The 2sσ level of NaHe¹²⁺ at R = 1 bohr

An electron in ℝ³ has H = −½Δ − 11/r_A − 2/r_B in atomic units, with A and B fixed 1 apart. In ξ = r_A+r_B and η = r_B−r_A, 2sσ has axial angular momentum m = 0, one node in ξ and no node in η. We enclose the 2sσ eigenvalue E.

Bounds are rounded outwards (lower ones down, upper ones up). Gaps and percentages come from the printed numbers, unless stated otherwise.

At R = 0 the level is the 2s state of charge 13, at −169/8. At large R, 2sσ becomes A's n = 2 parabolic state with n₁ = 1, n₂ = 0, at −121/8. The multipole series −121/8 − 2/R + 6/(11R²) − 12/(121R³) estimates −16.6787, without proof.

With E = −2p², 2r_Ar_B(H−E) splits into
X = −∂(ξ²−1)∂ + p²(ξ²−1) − 13ξ on ξ > 1 and Y = −∂(1−η²)∂ + p²(1−η²) − 9η on |η| < 1.
Let α be X's second eigenvalue, and β Y's lowest. Both grow with p, and they cancel at the p of 2sσ. So any p and λ with α ≥ λ ≥ −β prove E ≥ −2p², and the reverse inequalities prove the reverse.

For a lower bound take p = 2.9 and λ = 2.75, and put ν = 13/2p = 65/29 and x = 5.8(ξ−1). Expand in Laguerre functions, f = e^(−x/2) Σ cₖLₖ(x). X is the diagonal 11.6(k+1/2) − ν(ν−1) − 13, plus D†D with D = x d/dx + x/2 − 36/29. D†D is a sum of squares that link neighbouring k. Dropping the squares that reach k ≥ 3 can only lower X − 2.75. It leaves a diagonal tail ≥ 22.0 and this form, exact in the proof and rounded here:
−12.73c₀² − 1.132c₁² + 10.47c₂² + (1.241c₀ + c₁)² + (0.2414c₁ + 2c₂)².
Gaussian elimination, here and below on the exact form, gives the pivots −11.2 (c₀), 0.0636 (c₁), 10.8 (c₂). Each negative one counts an eigenvalue under λ, and with one negative pivot, α ≥ 2.75.

On series Σ (2l+1)uₗPₗ(η) of Legendre polynomials, Y + 2.75 has the form Σ [(2l+1)(l²+l−6.25)uₗ² + 9(l+1)(uₗ−uₗ₊₁)² + 8.41(l+1)(l+2)(uₗ−uₗ₊₂)²/(2l+3)]. Dropping the squares that reach l ≥ 6 leaves a tail ≥ 35.75 and this symmetric 6×6 band matrix:
l | diagonal | to l+1 | to l+2 | pivot
0 | 8.357 | −9 | −5.607 | 8.36
1 | 24.34 | −18 | −10.09 | 14.6
2 | 63.77 | −27 | −14.42 | 20.6
3 | 132.0 | −36 | −18.69 | 32.8
4 | 219.2 | −45 | – | 74.2
5 | 324.9 | – | – | 222
With no negative pivot, β ≥ −2.75 and E ≥ −2(2.9)² ≥ −16.82.

For an upper bound keep every square, but set the coefficients with k ≥ 3 or l ≥ 6 to zero, which can only raise α and β. At p = 2.88, λ = 2.65 and ν = 325/144, X − 2.65 gives
−12.73c₀² − 1.207c₁² + 10.31c₂² + (1.257c₀ + c₁)² + (0.2569c₁ + 2c₂)² + (−0.7431c₂)²,
with pivots −11.1 (c₀), 0.000901 (c₁), −278 (c₂), so α < 2.65. Y + 2.65 gives Σ [(2l+1)(l²+l−6.35)uₗ² + 9(l+1)(uₗ−uₗ₊₁)² + 8.2944(l+1)(l+2)(uₗ−uₗ₊₂)²/(2l+3)], which is about −20 at (u₀, u₁, u₂, u₃, u₄, u₅) = (19, 13, 7, 3, 1, 0). So β < −2.65 and E < −16.58.

Keeping N Laguerre and L Legendre terms, and tuning p, gives these bounds on E. The spreads are the distances between the two bounds on α, and on β, at the true p.
N | L | α spread | β spread | lower | upper | gap/(−E) | time
0 | 0 | – | – | −29.8 | none | – | 5 ms
3 | 2 | 0.0007 | 8 | −24.7 | −13.8 | 65% | 7 ms
3 | 4 | 0.0007 | 1 | −18.0 | −16.5 | 9.0% | 8 ms
3 | 6 | 0.0007 | 0.02 | −16.699 | −16.674 | 0.15% | 6 ms
3 | 8 | 0.0007 | 8×10⁻⁵ | −16.67722 | −16.67634 | 0.0053% | 8 ms
4 | 10 | 2×10⁻⁵ | 1×10⁻⁷ | −16.676571 | −16.676550 | 0.00013% | 7 ms
5 | 10 | 7×10⁻⁷ | 1×10⁻⁷ | −16.67655675 | −16.67655579 | 5.8×10⁻⁶% | 7 ms
The first row, with no squares, solves 6p + 6.5/p − 42.25/p² = 22. With long cuts but one whole group of squares omitted, the bound is −20.7 without p²(1−η²) (24% too low), −18.9 without 9(1−η) (13% too low) and −18.1 without D†D (8.5% too low). The estimate −16.6787 was 0.013% too low.

Uncertified, the eigenfunctions of X and Y for 2sσ have ⟨ξ⟩ = 1.500, ⟨ξ²⟩ = 2.421, ⟨η⟩ = 0.844 and ⟨η²⟩ = 0.736. So ⟨1/r_A⟩ = 2(1.500 + 0.844)/(2.421 − 0.736) = 2.78, ⟨1/r_B⟩ = 2(1.500 − 0.844)/(2.421 − 0.736) = 0.779. Their unrounded values give ⟨−½Δ⟩ = 15.5 and, by the virial theorem, dE/dR = 1.2.

Changing the number of ξ nodes from 1, cuts that reach a gap of 0.01% before rounding give:
level | ξ, η nodes | p | N | L | E
1sσ | 0, 0 | 5.6 | 2 | 10 | [−62.502, −62.500]
2sσ | 1, 0 | 2.9 | 3 | 8 | [−16.678, −16.676]
3sσ | 2, 0 | 2.0 | 5 | 7 | [−7.8164, −7.8162]
4sσ | 3, 0 | 1.5 | 6 | 6 | [−4.5600, −4.5596]
5sσ | 4, 0 | 1.2 | 8 | 6 | [−2.9928, −2.9927]
Written as −169/(2(n−δ)²), their midpoints have the quantum defects δ ≈ −0.163, −0.251, −0.288, −0.305 and −0.314.